Freezing one spin at a time: a lower bound for a 12-site piece of the triangular lattice in the attractive Hubbard model

The sites, with one orbital each, lie on a triangular grid:

   1   2   3       4
 5       6   7   8   9  10
          11          12

The 16 nearest-neighbour bonds are 1–2–3, 6–7–8–9–10, 1–5, 2–6, 3–6, 3–7, 4–8, 4–9, 6–11, 7–11, 9–12 and 10–12. The Hamiltonian is H = −t Σ hᵢⱼ + U Σ nᵢ↑nᵢ↓, where hᵢⱼ = Σσ (c†ᵢσ cⱼσ + h.c.) hops along a bond. Here t = 1 and U = −4, so energies are in units of t.

We bound E₀, the lowest energy of this finite lattice model with eight electrons, from below using only 12×12 matrices.

Bounds are rounded outwards (lower ones down, upper ones up), unless marked “about”. Gaps and percentages come from the printed numbers.

The one-electron levels are −3.112, −2.537, −1.425, −1.025, −0.439, 0.288, 0.722, 1, 1.267, 1.502, 1.684 and 2.074, so eight free electrons close a shell below a gap of 0.586. Minimizing the one-body part and the interaction separately gives about −32.20. From above, the best determinant found gives −22.722 and a Lanczos vector of spin 0 over 245,025 determinants gives E₀ ≤ −24.380, a correlation energy of 1.658.

Every multiplet has a state with four electrons of each spin. Write H = H↑ + H↓, where H↑ has the up spins' one-body terms and half of the interaction. The down electrons don't move in H↑ (a Falicov–Kimball model), so its minimum is found by freezing them on four sites, lowering those by 2, and filling the lowest four levels. H↓ has the same minimum. There are 495 patterns, in 375 symmetry classes, and all were bounded in interval arithmetic in 0.02 s. These are the lowest eight and the highest two. A bond is cut if just one of its ends holds a frozen electron.

frozen on | equivalent patterns | bonds cut | moving electrons there | energy ≥
{1, 6, 8, 10} | 2 | 11 | 2.78 | −12.5520
{1, 6, 8, 9} | 1 | 11 | 2.74 | −12.4454
{2, 5, 7, 9} | 1 | 12 | 2.91 | −12.4449
{1, 7, 8, 10} | 2 | 9 | 2.68 | −12.4311
{1, 4, 6, 10} | 2 | 10 | 2.75 | −12.4290
{2, 4, 7, 10} | 2 | 11 | 2.82 | −12.4056
{1, 4, 7, 10} | 2 | 10 | 2.73 | −12.3874
{2, 7, 8, 10} | 2 | 10 | 2.76 | −12.3823
{3, 4, 6, 8} | 1 | 8 | 2.05 | −11.2410
{3, 6, 10, 12} | 1 | 7 | 2.06 | −11.2270

With {1, 6, 8, 10} frozen, the filled levels are −3.988, −3.437, −2.680 and −2.447, and the next is −0.538. Before rounding, the filled levels add up to the table's first energy, so E₀ ≥ 2×(−12.5520) = −25.1040. That closes 91% of the distance from −32.20 to the upper bound and leaves 44% of the correlation energy.

Nothing yet makes the frozen and the moving electrons share one density, as the two spins do at Sᶻ = 0 in any multiplet. Adding Σ wᵢ(nᵢ↑ − nᵢ↓) to H↑ and subtracting it from H↓ leaves H unchanged, and keeps the halves mirror images. A moving electron now pays wᵢ and a frozen one −wᵢ. The table gives mean densities per spin and site for the pattern above, each rounded on its own, and tuned values of w, with w₁ = 0.

equivalent sites | frozen | moving | trial state | w
1 | 1 | 0.79 | 0.57 | 0
2 | 0 | 0.17 | 0.28 | 0.12
3 | 0 | 0.14 | 0.20 | 0.42
4 | 0 | 0.14 | 0.33 | 0.47
5 | 0 | 0.11 | 0.20 | 0.45
6 | 1 | 0.57 | 0.35 | 0.17
7 | 0 | 0.19 | 0.30 | 0.16
8 | 1 | 0.71 | 0.48 | 0.21
9 | 0 | 0.23 | 0.33 | 0.23
10, 12 | 1/2 | 0.43 | 0.40 | 0.25
11 | 0 | 0.09 | 0.13 | 0.53

lowest patterns now | bonds cut | filled levels' sum ≥ | Σw over the pattern | energy ≥
{2, 4, 10, 11} | 9 | −11.0368 | 1.37 | −12.4068
{1, 6, 8, 10} | 11 | −11.7766 | 0.63 | −12.4066
{1, 3, 9, 11} | 11 | −11.2257 | 1.18 | −12.4057
{2, 4, 7, 10} | 11 | −11.4056 | 1 | −12.4056
{1, 3, 8, 10} | 10 | −11.5255 | 0.88 | −12.4055
{2, 5, 7, 9} | 12 | −11.4453 | 0.96 | −12.4053

So E₀ ≥ 2×(−12.4068) = −24.8136, and the gap shrinks by 40%, to 26% of the correlation energy. For other U and electron numbers N the same steps give:

U | N | a lowest pattern at w = 0 | bonds cut | E₀ ≥ | with tuned w | E₀ ≤ (determinant)
0.5 | 8 | {3, 5, 6, 11} | 6 | −15.732 | −15.554 | −15.496
2 | 8 | {3, 4, 5, 11} | 8 | −14.616 | −14.131 | −13.416
4 | 8 | {3, 4, 5, 11} | 8 | −13.623 | −13.035 | −10.983
8 | 8 | {3, 4, 5, 11} | 8 | −12.503 | −11.788 | −8.483
16 | 8 | {1, 3, 5, 11} | 6 | −11.714 | −10.962 | −6.941
−4 | 2 | {6} | 4 | −7.728 | −7.470 | −7.024
−4 | 4 | {6, 9} | 8 | −14.864 | −14.229 | −13.358
−4 | 6 | {2, 7, 9} | 11 | −20.257 | −19.764 | −18.267
−4 | 10 | {1, 3, 8, 10, 11} | 12 | −29.484 | −29.220 | −26.821
−4 | 12 | {2, 3, 5, 8, 10, 11} | 12 | −33.044 | −32.641 | −30.419
−4 | 14 | {2, 3, 4, 5, 8, 10, 11} | 12 | −36.376 | −35.845 | −33.934